Density-matrix bounds for H₂SiF⁻ as the orbital space grows

The model geometry is Cs, with these bond lengths in Å: Si–F 1.71; each Si–H 1.57. Angles: H1–Si–H2 90°, H1–Si–F 99°. H(M) is the Coulomb Hamiltonian of 10 electrons in the 5 highest filled orbitals of restricted Hartree–Fock/cc-pVDZ and the first M − 5 of their MP2 natural virtual orbitals, with 8 inner orbitals (7 a′, 1 a″) kept full. This finite model is defined by its integrals in double precision, and its lower bounds say nothing about the continuum.

Orbitals (Cs labels; main atomic weights; outer means beyond the valence shells):
1 (a′), 2 (a″): F 2p
3 (a′): mixed; F 2p 39%, H 1s 33%
4 (a″): σ(Si–H); H 1s 64%, Si 3p 30%
5 (a′): on Si; Si 3p 61%, Si 3s 24%
6 (a″): σ*(Si–H); Si 3p 58%, H 1s 28%, non-valence 12%
7 (a′), 8 (a′): partly outer
9 (a″): outer F p
10 (a′): partly outer
11 (a′): outer

E(M) is its lowest singlet eigenvalue, in millihartree (mEh) from the Hartree–Fock determinant Φ, at −389.5465 hartree. How tight are the lower bounds at M = 6, 7, 9, 10 and 11, and does a bound for one space hold in the next?

Energy bounds are rounded outwards (lower ones down, upper ones up), and the tabulated MP2, CCSD and CCSD(T) energies towards E. The gaps and percentages that follow come from the printed numbers, and are rounded up where marked ≤.

⟨H⟩ is linear in the one- and two-electron density matrices (the moments), so its minimum under conditions that every state obeys is a lower bound, here certified in interval arithmetic. The minimizing moments are called the optimum. With annihilators a, occupations n = a†a and their total N, ⟨B†B⟩ ≥ 0 for any linear combination B of monomials aa (D), a†a† (Q) or a†a (G). For aaa (T1) or a†aa (T2), the three-electron terms cancel in ⟨B†B + BB†⟩ ≥ 0. The moments are spin-invariant, and obey the sum rules ⟨X(N − 10)⟩ = ⟨XS_z⟩ = 0 for X = 1 or a†a.

The MP2 occupations of orbitals 6 to 11 are 0.020, 0.017, 0.012, 0.012, 0.0089, 0.0075. Full CI gives the trial states Ψ, which are numerically exact.
M | determinants | totally symmetric singlet functions | distinct moments | E ≤
6 | C(6,5)² = 36 | 12 | 201 | −6.1740
7 | C(7,5)² = 441 | 104 | 353 | −19.1389
9 | C(9,5)² = 15,876 | 2,676 | 906 | −64.1837
10 | C(10,5)² = 63,504 | 9,772 | 1,358 | −80.27
11 | C(11,5)² = 213,444 | 30,632 | 1,969 | −90.54

Lower bounds, each with its gap over the correlation energy −E(M) and its seconds (– was not run):
M | DQ | DQG | DQG+T1 | DQG+T1+T2
6 | −6.1741 (≤ 0.0017%, 0.02) | −6.1741 (≤ 0.0017%, 0.05) | −6.1741 (≤ 0.0017%, 0.08) | −6.1741 (≤ 0.0017%, 0.4)
7 | −41.4 (116%, 0.05) | −19.672 (2.8%, 0.1) | −19.523 (2.0%, 0.2) | −19.1435 (0.024%, 1.9)
9 | −362 (464%, 0.6) | −73.07 (14%, 1) | −67.52 (5.2%, 2.2) | −64.3550 (0.27%, 19)
10 | −735 (816%, 1.6) | −95.54 (19%, 2.4) | −85.13 (6.1%, 5.0) | –
11 | −870 (861%, 3.3) | −108.12 (19%, 5.7) | −97.11 (7.3%, 8.9) | –
At M = 6 there are only two holes, for which Q is exact.

At M = 7 (moments are uncertified), the DQG optimum violates T1, for example on orbitals 1, 2 [F 2p], 3 [mixed], 4 [σ(Si–H)], 5 [on Si], 6 [σ*(Si–H)] and 7 [partly outer]. Take B₁ = a₅↑a₄↓a₃↑, B₂ = a₅↑a₂↓a₁↑ and B₃ = a₇↑a₆↓a₅↑ (braces are anticommutators).
rounded mean of | Ψ | DQG
{B₁†, B₁} = n₃↑n₄↓n₅↑ + (1−n₃↑)(1−n₄↓)(1−n₅↑) = 1 − n₃↑ − n₄↓ − n₅↑ + n₃↑n₄↓ + n₃↑n₅↑ + n₄↓n₅↑ | 0.99365 | 0.99353
{B₂†, B₂} = n₁↑n₂↓n₅↑ + (1−n₁↑)(1−n₂↓)(1−n₅↑) | 0.99078 | 0.99095
{B₃†, B₃} = n₅↑n₆↓n₇↑ + (1−n₅↑)(1−n₆↓)(1−n₇↑) | 0.00106 | 0.00066
{B₁†, B₂} = [n₅↑ + (1−n₅↑)]a†₃↑a†₄↓a₂↓a₁↑ = a†₃↑a†₄↓a₂↓a₁↑ | 0.00026 | 0.00026
{B₁†, B₃} = [n₅↑ + (1−n₅↑)]a†₃↑a†₄↓a₇↑a₆↓ = a†₃↑a†₄↓a₇↑a₆↓ | 0.00876 | 0.00863
{B₂†, B₃} = [n₅↑ + (1−n₅↑)]a†₁↑a†₂↓a₇↑a₆↓ = a†₁↑a†₂↓a₇↑a₆↓ | 0.02604 | 0.02575
For B = B₁ + 2B₂ − 71B₃, the last column gives ⟨B†B + BB†⟩ = 0.99353 + 4×0.99095 + 5041×0.00066 + 4×0.00026 − 142×0.00863 − 284×0.02575 = −0.25303, against 1.66199 in Ψ. Alone, this 3×3 block gains next to nothing.

At M = 7, the DQG optimum violates T2, for example on orbitals 1 [F 2p], 5 [on Si] and 7 [partly outer]. Take B₁ = a†₅↓a₇↑a₁↑ and B₂ = a†₅↓a₇↑a₅↑.
rounded mean of | Ψ | DQG
{B₁†, B₁} = n₁↑(1−n₅↓)n₇↑ + (1−n₁↑)n₅↓(1−n₇↑) = n₅↓ − n₁↑n₅↓ + n₁↑n₇↑ − n₅↓n₇↑ | 0.00126 | 0.00127
{B₂†, B₂} = n₅↑(1−n₅↓)n₇↑ + (1−n₅↑)n₅↓(1−n₇↑) | 0.00035 | 0.00017
{B₁†, B₂} = [(1−n₅↓)n₇↑ − n₅↓(1−n₇↑)]a†₁↑a₅↑ = −(n₅↓ − n₇↑)a†₁↑a₅↑ | −0.00039 | −0.00064
In the last column the cross term's size exceeds the Cauchy–Schwarz limit √(0.00127×0.00017) = 0.00046. For B = B₁ + 2B₂, ⟨B†B + BB†⟩ = 0.00127 + 4×0.00017 − 4×0.00064 = −0.00061, against 0.00110 in Ψ. Alone, this 2×2 block gives E ≥ −19.664, closing 1.5% of the gap.

At M = 9, the DQG optimum violates T1, for example on orbitals 1 [F 2p], 5 [on Si] and 7 [partly outer]. For B = a₇↑a₅↑a₁↑, {B†, B} = n₁↑n₅↑n₇↑ + (1−n₁↑)(1−n₅↑)(1−n₇↑) = 1 − n₁↑ − n₅↑ − n₇↑ + n₁↑n₅↑ + n₁↑n₇↑ + n₅↑n₇↑ has the mean 0.0009 in Ψ, but −0.0007 in that optimum. Alone, this inequality gives E ≥ −73.05, closing 0.2% of the gap.

At M = 9, the DQG optimum violates T2, for example on orbitals 2 [F 2p], 4 [σ(Si–H)], 5 [on Si], 6 [σ*(Si–H)], 7 [partly outer] and 9 [outer F p]. Take B₁ = a†₇↓a₄↑a₂↑, B₂ = a†₅↓a₆↑a₂↑ and B₃ = a†₅↓a₉↑a₂↑.
rounded mean of | Ψ | DQG
{B₁†, B₁} = n₂↑n₄↑(1−n₇↓) + (1−n₂↑)(1−n₄↑)n₇↓ = n₇↓ + n₂↑n₄↑ − n₂↑n₇↓ − n₄↑n₇↓ | 0.9819 | 0.9828
{B₂†, B₂} = n₂↑(1−n₅↓)n₆↑ + (1−n₂↑)n₅↓(1−n₆↑) | 0.0116 | 0.0112
{B₃†, B₃} = n₂↑(1−n₅↓)n₉↑ + (1−n₂↑)n₅↓(1−n₉↑) | 0.0046 | 0.0039
{B₁†, B₂} = −[n₂↑ + (1−n₂↑)]a†₄↑a†₅↓a₇↓a₆↑ = −a†₄↑a†₅↓a₇↓a₆↑ | 0.0124 | 0.0212
{B₁†, B₃} = [n₂↑ + (1−n₂↑)]a†₄↑a†₅↓a₉↑a₇↓ = a†₄↑a†₅↓a₉↑a₇↓ | 0.0028 | 0.0216
{B₂†, B₃} = [n₂↑(1−n₅↓) − (1−n₂↑)n₅↓]a†₆↑a₉↑ = (n₂↑ − n₅↓)a†₆↑a₉↑ | −0.0065 | −0.0066
For B = B₁ − 11B₂ − 18B₃, the last column gives ⟨B†B + BB†⟩ = 0.9828 + 121×0.0112 + 324×0.0039 − 22×0.0212 − 36×0.0216 − 396×0.0066 = −0.2560, against 0.9283 in Ψ. Alone, this 3×3 block gives E ≥ −73.04, closing 0.3% of the gap.

The best bounds enclose the fall in E at each step. The last two columns name the first trial state that lies below the smaller space's lower bound.
step | at least | at most | undercuts DQG | undercuts DQ
6 → 7 | −6.1741 − (−19.1389) = 12.9648 | −6.1740 − (−19.1435) = 12.9695 | M = 7 | M = 7
7 → 9 | −19.1435 − (−64.1837) = 45.0402 | −19.1389 − (−64.3550) = 45.2161 | M = 9 | M = 9
9 → 10 | −64.3550 − (−80.27) = 15.915 | −64.1837 − (−85.13) = 20.9463 | M = 10 | none here
10 → 11 | −85.13 − (−90.54) = 5.41 | −80.27 − (−97.11) = 16.84 | none here | none here
So a bound does not carry over: the best one for M = 6, 7, 9 or 10 is provably false in the next space.

Floating-point approximations, and the side of E(M) on which the bounds put them:
M | MP2 | CCSD | CCSD(T)
6 | −4.89 above | −6.1740 undecided | −6.1740 undecided
7 | −16.0 above | −18.70 above | −19.1190 above
9 | −55.0 above | −63.51 above | −64.084 above
10 | −67.9 above | −79.47 above | −80.12 above
11 | −76.7 above | −89.58 above | −90.33 above
With all 29 virtual orbitals, MP2 gives −169.4.